The best order of 6 unequal inverse-square repellers in a quartic well

6 classical particles move on the x axis: 4 of kind A (charge q = 1, trap energy 0.25x⁴) and 2 of kind B (charge q = 9, trap energy 2.25x⁴). A pair at distance r adds qq′/r². Find the order in the ground state, and enclose its energy E₀.

Bounds, including the cost of other orders, are rounded outwards (lower ones down, upper ones up), and the closest rival's energy down and its slack up. Percentages come from the printed bounds.

In a fixed order each pair energy is convex in x′ − x, so it lies above its tangent at trial positions, a constant force 2qq′/r³. The particles then decouple. With G the net force on one from the others, minimizing qx⁴/4 − Gx gives E ≥ E_trial − Σ [qx⁴/4 − Gx + ¾(G⁴/q)^(1/3)] for that whole order. Take ABAABA at −2.4, −1.28, −0.27, 0.27, 1.28, 2.4. For each later particle, a row gives the distance, the pair energy and the force on that particle.
A₁ | 1.12, 7.175, 12.812 | 2.13, 0.22, 0.207 | 2.67, 0.14, 0.105 | 3.68, 0.665, 0.361 | 4.8, 0.043, 0.018
B₂ | 1.01, 8.823, 17.471 | 1.55, 3.746, 4.834 | 2.56, 12.36, 9.656 | 3.68, 0.665, 0.361
A₃ | 0.54, 3.429, 12.701 | 1.55, 3.746, 4.834 | 2.67, 0.14, 0.105
A₄ | 1.01, 8.823, 17.471 | 2.13, 0.22, 0.207
B₅ | 1.12, 7.175, 12.812
particle | G | qx³ | slack
A₁ | −13.503 | −13.824 | 0.0030
B₂ | −19.51 | −18.874 | 0.0045
A₃ | 0.038 | −0.02 | 0.021
A₄ | −0.038 | 0.02 | 0.021
B₅ | 19.51 | 18.874 | 0.0045
A₆ | 13.503 | 13.824 | 0.0030
The rows' pair energies sum to 8.243 + 25.594 + 7.315 + 9.043 + 7.175, and the trap adds 28.671. The minimum for ABAABA is therefore in [85.984, 86.041].

trial for ABAABA | lower | upper | gap/E₀
equal spacing 1 from −2.5, matched to the equilibrium | 20 | 95 | 87%
equilibrium rounded to 0.1 | 72 | 87 | 17%
equilibrium rounded to 0.01 | 85.984 | 86.041 | 0.066%
equilibrium rounded to 0.001 | 86.023 | 86.038 | 0.017%

The closest rival, AABABA, taken at −2.518, −1.95, −0.941, 0.155, 1.248, 2.373, has the unbalanced forces 0.002, 0.017, −9×10⁻⁵, 0.019, −0.019, −0.001, so it can't go below its energy less its slack, 86.412 − 0.002 = 86.41. Certifying all 9 orders (up to reflection) at their equilibria, in interval arithmetic, took 0.01 s.
rank | order | spacings | E, at least
1 | ABAABA | 1.11, 1.01, 0.54, 1.01, 1.11 | 86.0377
2 | AABABA | 0.57, 1.01, 1.10, 1.09, 1.12 | 86.412
3 | AABBAA | 0.57, 1.02, 1.82, 1.02, 0.57 | 88.57
4 | AABAAB | 0.56, 0.99, 1.01, 0.54, 1.00 | 89.03
5 | ABAAAB | 1.10, 0.96, 0.50, 0.50, 0.96 | 89.82
6 | AAABBA | 0.54, 0.51, 0.97, 1.79, 1.13 | 90.14
7 | AAABAB | 0.53, 0.50, 0.96, 1.08, 1.07 | 91.01
8 | BAAAAB | 0.92, 0.47, 0.46, 0.47, 0.92 | 94.61
9 | AAAABB | 0.52, 0.48, 0.48, 0.95, 1.73 | 95.14
The first equilibrium's energy is at most 86.0378. So 86.0377 ≤ E₀ ≤ 86.0378, and the ground state is ABAABA. Any inequivalent order costs at least 0.37 more, about 0.43% of E₀.